Bounds on the spread of a 4a₁ hole in stibine

Stibine, SbH₃, has three equal bonds from Sb, spaced evenly about the z axis at the polar angle ∠HSbz, one of them in the yz plane. It has Sb–H = 1.72 Å and ∠HSbz = 56°. Ĥ is the Coulomb Hamiltonian of 8 electrons (18 more are frozen) in 8 orbitals: 4a₁² 4e⁴ 5a₁² of Hartree–Fock (RHF) in def2-TZVP (whose core potential replaces a further 28 electrons, not counted in the labels), and the span of their 4 most occupied MP2 natural virtuals. Its rounded integrals define a finite-basis problem, not the continuum one. Energies are in eV, with totals counted from E(RHF) = −240.980 Eh. The Fock levels are 4a₁ −20.33, 4e −12.55, 5a₁ −9.79, 5e 6.24, 6a₁ 11.09 and 7a₁ 11.78. Percentages are uncertified weights of vectors in excitations i → a of the RHF determinant (only the largest are listed).

ψ is the lowest of 924 ¹A′ states (in Cs). An electron is suddenly removed from 4a₁. Bound the probability F(t) that the ion is left less than t above ψ, from k Lanczos steps on the normalized hole state. Their diagonal and off-diagonal elements a_k and b_k are fixed by its first 2k energy moments (ψ comes from an untimed, verified diagonalization). Bounds are rounded outwards. Widths are taken from the printed bounds; other table entries, intermediate steps and diagnostics use unrounded values.

The 4a₁ spin orbital has occupation 0.9955, and its hole spreads over 1204 ²A′ states with mean a₁ = 20.402, against Koopmans' 20.33. The variance, b₁² = 3.747², is 38% 4e 5a₁ → 5e, 18% 4e² → 5e and 16% 4e² → 6a₁. By Cantelli, F(16) ≤ 3.747²/(3.747² + 4.402²) ≈ 0.421 and F(28) ≥ 7.598²/(3.747² + 7.598²) ≈ 0.804.

With a₂ = 25.476 and b₂ = 7.866, the orthonormal polynomials at t = 22 are p₁ = 1.598/3.747 = 0.4265 and p₂ = (−3.476×0.4265 − 3.747)/7.866 = −0.6648. So a line at 22 can hold at most 1/(1 + 0.4265² + 0.6648²) ≈ 0.616. It does so when the Lanczos matrix is extended to 3×3 with the diagonal element 22 − 7.866×0.4265/(−0.6648) ≈ 27.0, which gives the rounded weights 0.3518 at 16.3, 0.6158 at 22 and 0.0323 at 34.6. By the Chebyshev–Markov–Stieltjes inequalities, its weight below t, without and with that line, encloses the true one: F(22) is in [0.351, 0.968]. No gap is needed.

The chain goes on with (a, b) = (42.1, 10.8), (41.9, 16.8), …, and 32 steps take 19 ms. The table bounds F(t), and its last row the most that any cell of a fine partition of the energy axis can hold:
t | k = 1 | k = 2 | k = 4 | k = 8 | k = 16 | k = 32
16 | [0, 0.421] | [0, 0.307] | [0, 0.131] | [0, 0.083] | [0, 0.001] | [0, 0.001]
18 | [0, 0.709] | [0, 0.701] | [0.020, 0.660] | [0.089, 0.616] | [0.439, 0.466] | [0.452, 0.454]
19 | [0, 0.878] | [0.002, 0.859] | [0.233, 0.705] | [0.321, 0.661] | [0.449, 0.495] | [0.452, 0.454]
20 | [0, 0.989] | [0.067, 0.920] | [0.384, 0.742] | [0.430, 0.704] | [0.454, 0.673] | [0.644, 0.645]
21 | [0.024, 1] | [0.206, 0.949] | [0.462, 0.790] | [0.488, 0.758] | [0.597, 0.703] | [0.644, 0.646]
22 | [0.153, 1] | [0.351, 0.968] | [0.509, 0.853] | [0.529, 0.825] | [0.645, 0.727] | [0.693, 0.709]
24 | [0.479, 1] | [0.566, 0.992] | [0.583, 0.983] | [0.621, 0.954] | [0.678, 0.885] | [0.726, 0.743]
28 | [0.804, 1] | [0.805, 1] | [0.894, 0.999] | [0.914, 0.998] | [0.948, 0.995] | [0.953, 0.991]
any one line | ≤ 1 | ≤ 0.88 | ≤ 0.65 | ≤ 0.58 | ≤ 0.46 | ≤ 0.46

Diagonalization (uncertified) finds the main lines 0.45 at 17.19 (44% 4e 5a₁ → 5e), 0.19 at 19.86 (33% 4e 5a₁ → 5e), 0.060 at 21.77 (49% 4e 5a₁ → 5e) and 0.16 at 24.73 (35% 4e² → 5e). At k = 16, the moments prove that no state of the ion holds half of the 4a₁ hole, so the orbital picture fails for it.

For each hole, the same bounds on F at a window's two ends bound the weight in it:
hole | occupation | a₁ | b₁ | k | heaviest Ritz line | window | weight in it
4a₁ | 0.995 | 20.40 | 3.75 | 32 | 0.453 at 17.19 | 15 to 19 | [0.452, 0.453]
4e | 0.983 | 12.92 | 4.04 | 32 | 0.933 at 11.92 | 10 to 14 | [0.933, 0.934]
5a₁ | 0.980 | 10.18 | 3.71 | 32 | 0.965 at 9.51 | 8 to 12 | [0.965, 0.966]